Inner projections for two anyons with statistics parameter 1/2 in a trap, with softened dipolar repulsion

Two anyons in a plane gain the phase exp(iπα), α = 1/2, on exchange, and their wavefunction vanishes at contact. They have H = ½(p₁² + p₂² + r₁² + r₂²) + V in oscillator units, with V = 20/(8 + r³) at distance r. E is the second level with relative angular momentum α and an unexcited centre of mass.

Bounds are rounded outwards (lower ones down, upper ones up). Gaps come from the printed numbers.

Write the state as f(r) times the free r^(1/2) exp(−r²/4). On f, H = 5/2 + K + V, and means ⟨…⟩ have the weight r² exp(−r²/2). Here Krᵏ = k rᵏ − k(k + 1) rᵏ⁻², so Kr² = −6 + 2r² and Kr³ = −12r + 3r³. Its levels are 0, 2, 4, 6, … ⟨Krᵏ⟩ = 0 and ⟨r⟩ = μ = 2√(2/π) ≈ 1.595769 give ⟨r²⟩ = 3, ⟨r³⟩ = 4μ, ⟨r⁴⟩ = 15, ⟨r⁵⟩ = 24μ, ⟨r⁶⟩ = 105, ⟨r⁷⟩ = 192μ, ⟨r⁸⟩ = 945 and ⟨r⁹⟩ = 1920μ.

Schwarz's inequality gives V ≥ |g⟩⟨g|/⟨g²/V⟩ for any g. Choosing g = (K − ε)f makes this weaker repulsion solvable: it lifts as many of K's levels above ε as the quadratic form G = ⟨fg⟩ + ⟨g²/V⟩ has negative directions. Try f = 1 − (1/3)r², with Kf = 2 − (2/3)r² and 1/V = (8 + r³)/20:
⟨f²⟩ = ⟨1 − (2/3)r² + (1/9)r⁴⟩ = 1 − 2 + 5/3 = 2/3
⟨(8 + r³)f²⟩ = ⟨8 − (16/3)r² + r³ + (8/9)r⁴ − (2/3)r⁵ + (1/9)r⁷⟩ = 16/3 + (28/3)μ.
So G ≈ 1.0114(ε − 2)² − 0.66667(ε − 2), negative from 2.000 to 2.659. Hence E − 5/2 ≥ 2.659.

At ε = 3.081, one of two levels must be lifted:
f = 1 + 0.168r² − 0.184r³
g = −4.089 + 2.208r − 0.181608r² + 0.014904r³
⟨fg⟩ ≈ ⟨−4.089 + 2.208r − 0.86856r² + 1.138224r³ − 0.4367821r⁴ + 0.03591974r⁵ − 0.002742336r⁶⟩ ≈ −1.36986
⟨g²/V⟩ ≈ ⟨6.687968 − 7.22281r + 2.544182r² + 0.4664497r³ − 0.8633322r⁴ + 0.3158574r⁵ − 0.04610444r⁶ + 0.004939876r⁷ − 0.0002706686r⁸ + 0.00001110646r⁹⟩ ≈ 1.36963.
G ≈ −0.00023 < 0, so E − 5/2 ≥ 3.081. Bazley's projection on 2, 3, 4, 8 and 16 of K's eigenfunctions gives 2.901, 3.086, 3.0983, 3.09911 and 3.0993555.

Building f from the first n of 1, r², r³, …, with Rayleigh–Ritz in the same, encloses E − 5/2. Gaps are relative to V's shift of this level, about 1.10.
n | lower | upper | gap | time
3 | 3.081 | 3.105 | 2.2% | 10 ms
4 | 3.0941 | 3.1001 | 0.55% | 10 ms
6 | 3.099272 | 3.099364 | 0.0084% | 20 ms
8 | 3.099338 | 3.099358 | 0.0018% | 30 ms
12 | 3.09935685 | 3.09935700 | 1.4×10⁻⁵% | 70 ms
16 | 3.0993569942 | 3.0993569966 | 2.2×10⁻⁷% | 0.12 s
So 5.5993569942 ≤ E ≤ 5.5993569966.